From DQG towards DQG+T1+T2, one inequality at a time: iminoborane (HBNH), (6e, 6o)

The model geometry is linear, with these bond lengths in Å: B–N 1.24; B–H1 1.18; N–H2 1.00. H is the Coulomb Hamiltonian of 6 electrons in the 6 natural orbitals of a ¹A₁ CASSCF/cc-pVDZ solution, with 4 inner orbitals (4 a₁) kept full. This finite model is defined by its integrals in double precision, and its lower bounds say nothing about the continuum.

Orbitals (C2v labels; main atomic weights):
1 (a₁): σ(B–N); N 2p 34%, N 2s 29%, B 2p 23%
2 (b₁), 3 (b₂): π(B–N); N 2p 70%, B 2p 30%
4 (b₁), 5 (b₂): π*(B–N); B 2p 63%, N 2p 28%
6 (a₁): σ*(B–N); B 2s 41%, N 2s 25%, B 2p 20%

The determinant Φ with occupations |222000⟩ lies at −80.2979 hartree. E is H's lowest singlet eigenvalue, in millihartree (mEh) from there, and −E will be called the correlation energy. Starting from the DQG lower bound, how much does each short violated inequality of type T1 or T2 buy?

Energy bounds are rounded outwards (lower ones down, upper ones up). The gaps and percentages that follow come from the printed numbers.

⟨H⟩ is linear in the one- and two-electron density matrices (the moments), so its minimum under conditions that every state obeys is a lower bound, here certified in interval arithmetic. The minimizing moments are called the optimum. With annihilators a, occupations n = a†a and their total N, ⟨B†B⟩ ≥ 0 for any linear combination B of monomials aa (D), a†a† (Q) or a†a (G). For aaa (T1) or a†aa (T2), the three-electron terms cancel in ⟨B†B + BB†⟩ ≥ 0. The moments are spin-invariant, and obey the sum rules ⟨X(N − 6)⟩ = ⟨XS_z⟩ = 0 for X = 1 or a†a.

Full CI (55 ¹A₁ functions) gives a state Ψ with the leading weights |222000⟩ 0.949, |211110⟩ 0.015, |202200⟩ 0.010, |220020⟩ 0.010, |112101⟩ 0.0058, |121011⟩ 0.0058 and occupations 1.983, 1.956, 1.956, 0.044, 0.044, 0.018. Ψ proves E ≤ −97.582 and is numerically exact, so a lower bound's gap to that is its own slack. DQG gives E ≥ −101.24, a gap of 3.7% of the correlation energy, and DQG+T1+T2 gives E ≥ −98.056 (0.49%, in 0.7 s). Each step below finds a few monomials that expose a violation in the last optimum, imposes the condition on all their combinations (a small block of its matrix), and minimizes again. Progress is given as a share of the way from DQG to DQG+T1+T2. Moments are uncertified, and those of the DQG optimum include the occupations 1.981, 1.953, 1.953, 0.047, 0.047, 0.020.

Step 1. The optimum violates T1 on orbitals 2 [π(B–N)], 4 [π*(B–N)] and 6 [σ*(B–N)]. Take B₁ = a₆↓a₆↑a₂↑ and B₂ = a₄↓a₄↑a₂↑ (braces are anticommutators).
rounded mean of | Ψ | DQG
{B₁†, B₁} = n₂↑n₆↑n₆↓ + (1−n₂↑)(1−n₆↑)(1−n₆↓) = 1 − n₂↑ − n₆↑ − n₆↓ + n₂↑n₆↑ + n₂↑n₆↓ + n₆↑n₆↓ | 0.0207 | 0.0207
{B₂†, B₂} = n₂↑n₄↑n₄↓ + (1−n₂↑)(1−n₄↑)(1−n₄↓) | 0.0007 | −0.0002
{B₁†, B₂} = [n₂↑ + (1−n₂↑)]a†₆↑a†₆↓a₄↓a₄↑ = a†₆↑a†₆↓a₄↓a₄↑ | 0.0025 | 0.0039
The last column's −0.0002 for B₂ is already impossible, and the cross term makes it worse. For B = B₁ − 4B₂, ⟨B†B + BB†⟩ = 0.0207 − 16×0.0002 − 8×0.0039 = −0.0137, against 0.0119 in Ψ. Then E ≥ −101.23, up by 0.01, and 0.3% of the way.

Step 2. The optimum violates T1 on orbitals 3 [π(B–N)], 5 [π*(B–N)] and 6 [σ*(B–N)]. Take B₁ = a₆↓a₆↑a₅↑ and B₂ = a₅↑a₃↓a₃↑.
rounded mean of | Ψ | after step 1
{B₁†, B₁} = n₅↑n₆↑n₆↓ + (1−n₅↑)(1−n₆↑)(1−n₆↓) = 1 − n₅↑ − n₆↑ − n₆↓ + n₅↑n₆↑ + n₅↑n₆↓ + n₆↑n₆↓ | 0.9666 | 0.9661
{B₂†, B₂} = n₃↑n₃↓n₅↑ + (1−n₃↑)(1−n₃↓)(1−n₅↑) | 0.0007 | −0.0003
{B₁†, B₂} = [n₅↑ + (1−n₅↑)]a†₆↑a†₆↓a₃↓a₃↑ = a†₆↑a†₆↓a₃↓a₃↑ | −0.0172 | −0.0273
The last column's −0.0003 for B₂ is already impossible, and the cross term makes it worse. For B = B₁ + 21B₂, ⟨B†B + BB†⟩ = 0.9661 − 441×0.0003 − 42×0.0273 = −0.3128, against 0.5529 in Ψ. Then E ≥ −101.21, up by 0.02, and 0.9% of the way.

Step 3. The optimum violates T1 on orbitals 1 [σ(B–N)], 2 [π(B–N)] and 6 [σ*(B–N)]. Take B₁ = a₆↑a₂↓a₂↑ and B₂ = a₆↑a₁↓a₁↑.
rounded mean of | Ψ | after step 2
{B₁†, B₁} = n₂↑n₂↓n₆↑ + (1−n₂↑)(1−n₂↓)(1−n₆↑) = 1 − n₂↑ − n₂↓ − n₆↑ + n₂↑n₂↓ + n₂↑n₆↑ + n₂↓n₆↑ | 0.0164 | 0.0156
{B₂†, B₂} = n₁↑n₁↓n₆↑ + (1−n₁↑)(1−n₁↓)(1−n₆↑) | 0.0009 | −0.0003
{B₁†, B₂} = [n₆↑ + (1−n₆↑)]a†₂↑a†₂↓a₁↓a₁↑ = a†₂↑a†₂↓a₁↓a₁↑ | 0.0022 | 0.0031
The last column's −0.0003 for B₂ is already impossible, and the cross term makes it worse. For B = B₁ − 3B₂, ⟨B†B + BB†⟩ = 0.0156 − 9×0.0003 − 6×0.0031 = −0.0057, against 0.0113 in Ψ. Then E ≥ −101.14, up by 0.07, and 3.1% of the way.

Step 4. The optimum violates T1 on orbitals 1 [σ(B–N)], 5 [π*(B–N)] and 6 [σ*(B–N)]. Take B₁ = a₅↓a₅↑a₁↑ and B₂ = a₆↓a₆↑a₁↑.
rounded mean of | Ψ | after step 3
{B₁†, B₁} = n₁↑n₅↑n₅↓ + (1−n₁↑)(1−n₅↑)(1−n₅↓) = 1 − n₁↑ − n₅↑ − n₅↓ + n₁↑n₅↑ + n₁↑n₅↓ + n₅↑n₅↓ | 0.0162 | 0.0158
{B₂†, B₂} = n₁↑n₆↑n₆↓ + (1−n₁↑)(1−n₆↑)(1−n₆↓) | 0.0009 | −0.0002
{B₁†, B₂} = [n₁↑ + (1−n₁↑)]a†₅↑a†₅↓a₆↓a₆↑ = a†₅↑a†₅↓a₆↓a₆↑ | 0.0025 | 0.0038
The last column's −0.0002 for B₂ is already impossible, and the cross term makes it worse. For B = B₁ − 3B₂, ⟨B†B + BB†⟩ = 0.0158 − 9×0.0002 − 6×0.0038 = −0.0088, against 0.0093 in Ψ. Then E ≥ −101.09, up by 0.05, and 4.7% of the way.

Step 5. The optimum violates T1 on orbitals 1 [σ(B–N)], 2 [π(B–N)], 5 [π*(B–N)] and 6 [σ*(B–N)]. Take B₁ = a₂↓a₂↑a₁↑, B₂ = a₅↓a₅↑a₁↑ and B₃ = a₆↓a₆↑a₁↑.
rounded mean of | Ψ | after step 4
{B₁†, B₁} = n₁↑n₂↑n₂↓ + (1−n₁↑)(1−n₂↑)(1−n₂↓) = 1 − n₁↑ − n₂↑ − n₂↓ + n₁↑n₂↑ + n₁↑n₂↓ + n₂↑n₂↓ | 0.9625 | 0.9608
{B₂†, B₂} = n₁↑n₅↑n₅↓ + (1−n₁↑)(1−n₅↑)(1−n₅↓) | 0.0162 | 0.0164
{B₃†, B₃} = n₁↑n₆↑n₆↓ + (1−n₁↑)(1−n₆↑)(1−n₆↓) | 0.0009 | 0.0008
{B₁†, B₂} = [n₁↑ + (1−n₁↑)]a†₂↑a†₂↓a₅↓a₅↑ = a†₂↑a†₂↓a₅↓a₅↑ | −0.0114 | −0.0052
{B₁†, B₃} = [n₁↑ + (1−n₁↑)]a†₂↑a†₂↓a₆↓a₆↑ = a†₂↑a†₂↓a₆↓a₆↑ | −0.0172 | −0.0276
{B₂†, B₃} = [n₁↑ + (1−n₁↑)]a†₅↑a†₅↓a₆↓a₆↑ = a†₅↑a†₅↓a₆↓a₆↑ | 0.0025 | 0.0037
For B = B₁ − 5B₂ + 23B₃, the last column gives ⟨B†B + BB†⟩ = 0.9608 + 25×0.0164 + 529×0.0008 + 10×0.0052 − 46×0.0276 − 230×0.0037 = −0.2746, against 0.5914 in Ψ. Then E ≥ −101.02, up by 0.07, and 6.9% of the way.

Step 6. The optimum violates T1 on orbitals 1 [σ(B–N)], 2, 3 [π(B–N)], 4 [π*(B–N)] and 6 [σ*(B–N)]. Take B₁ = a₄↑a₃↑a₂↑ and B₂ = a₆↑a₃↑a₁↑.
rounded mean of | Ψ | after step 5
{B₁†, B₁} = n₂↑n₃↑n₄↑ + (1−n₂↑)(1−n₃↑)(1−n₄↑) = 1 − n₂↑ − n₃↑ − n₄↑ + n₂↑n₃↑ + n₂↑n₄↑ + n₃↑n₄↑ | 0.00065 | 0.00113
{B₂†, B₂} = n₁↑n₃↑n₆↑ + (1−n₁↑)(1−n₃↑)(1−n₆↑) | 0.00080 | 0.00041
{B₁†, B₂} = [n₃↑ + (1−n₃↑)]a†₂↑a†₄↑a₆↑a₁↑ = a†₂↑a†₄↑a₆↑a₁↑ | 0.00066 | 0.00106
In the last column the cross term's size exceeds the Cauchy–Schwarz limit √(0.00113×0.00041) = 0.00068. For B = B₁ − B₂, ⟨B†B + BB†⟩ = 0.00113 + 0.00041 − 2×0.00106 = −0.00058, against 0.00013 in Ψ. Then E ≥ −100.98, up by 0.04, and 8.2% of the way.

Step 7. The optimum violates T1 on orbitals 1 [σ(B–N)], 2, 3 [π(B–N)], 5 [π*(B–N)] and 6 [σ*(B–N)]. Take B₁ = a₅↑a₃↑a₂↑ and B₂ = a₆↑a₂↑a₁↑.
rounded mean of | Ψ | after step 6
{B₁†, B₁} = n₂↑n₃↑n₅↑ + (1−n₂↑)(1−n₃↑)(1−n₅↑) = 1 − n₂↑ − n₃↑ − n₅↑ + n₂↑n₃↑ + n₂↑n₅↑ + n₃↑n₅↑ | 0.0007 | 0.0008
{B₂†, B₂} = n₁↑n₂↑n₆↑ + (1−n₁↑)(1−n₂↑)(1−n₆↑) | 0.0008 | 0.0002
{B₁†, B₂} = −[n₂↑ + (1−n₂↑)]a†₃↑a†₅↑a₆↑a₁↑ = −a†₃↑a†₅↑a₆↑a₁↑ | 0.0007 | 0.0010
In the last column the cross term's size exceeds the Cauchy–Schwarz limit √(0.0008×0.0002) = 0.0004. For B = B₁ − B₂, ⟨B†B + BB†⟩ = 0.0008 + 0.0002 − 2×0.0010 = −0.0010, against 0.0001 in Ψ. Then E ≥ −100.83, up by 0.15, and 13% of the way.

Step 8. The optimum violates T2 on orbitals 3 [π(B–N)], 4, 5 [π*(B–N)] and 6 [σ*(B–N)]. Take B₁ = a†₄↓a₅↑a₄↑, B₂ = a†₆↓a₆↑a₅↑ and B₃ = a†₃↓a₅↑a₃↑.
rounded mean of | Ψ | after step 7
{B₁†, B₁} = n₄↑(1−n₄↓)n₅↑ + (1−n₄↑)n₄↓(1−n₅↑) = n₄↓ − n₄↑n₄↓ + n₄↑n₅↑ − n₄↓n₅↑ | 0.0073 | 0.0076
{B₂†, B₂} = n₅↑n₆↑(1−n₆↓) + (1−n₅↑)(1−n₆↑)n₆↓ | 0.0041 | 0.0034
{B₃†, B₃} = n₃↑(1−n₃↓)n₅↑ + (1−n₃↑)n₃↓(1−n₅↑) | 0.0020 | 0.0017
{B₁†, B₂} = −[n₅↑ + (1−n₅↑)]a†₄↑a†₆↓a₆↑a₄↓ = −a†₄↑a†₆↓a₆↑a₄↓ | 0.0020 | 0.0029
{B₁†, B₃} = [n₅↑ + (1−n₅↑)]a†₃↓a†₄↑a₄↓a₃↑ = a†₃↓a†₄↑a₄↓a₃↑ | 0.0021 | 0.0025
{B₂†, B₃} = −[n₅↑ + (1−n₅↑)]a†₃↓a†₆↑a₆↓a₃↑ = −a†₃↓a†₆↑a₆↓a₃↑ | −0.0010 | −0.0017
For B = B₁ − B₂ − 2B₃, the last column gives ⟨B†B + BB†⟩ = 0.0076 + 0.0034 + 4×0.0017 − 2×0.0029 − 4×0.0025 − 4×0.0017 = −0.0048, against 0.0030 in Ψ. Then E ≥ −100.82, up by 0.01, and 13% of the way.

Some later steps, taken in the same way:
step | type | the block's lowest eigenvalue | E ≥ | of the way | gap over −E
10 | T1 | −0.00042 | −100.80 | 14% | 3.3%
15 | T1 | −0.00085 | −100.55 | 22% | 3.0%
20 | T1 | −0.00015 | −100.49 | 24% | 3.0%
30 | T1 | −0.000094 | −100.28 | 30% | 2.8%
40 | T1 | −0.000021 | −100.25 | 31% | 2.7%

At step 10, withdrawing the block of step 1, 2, 3, 4, 5, 6, 7 or 8 would cost 0.02, 0.04, 0.02, under 0.01, 0.04, 0.18, 0.16 or 0.01 mEh. After step 40, the whole matrices still have an eigenvalue of −0.00052 in T1 and −0.00098 in T2.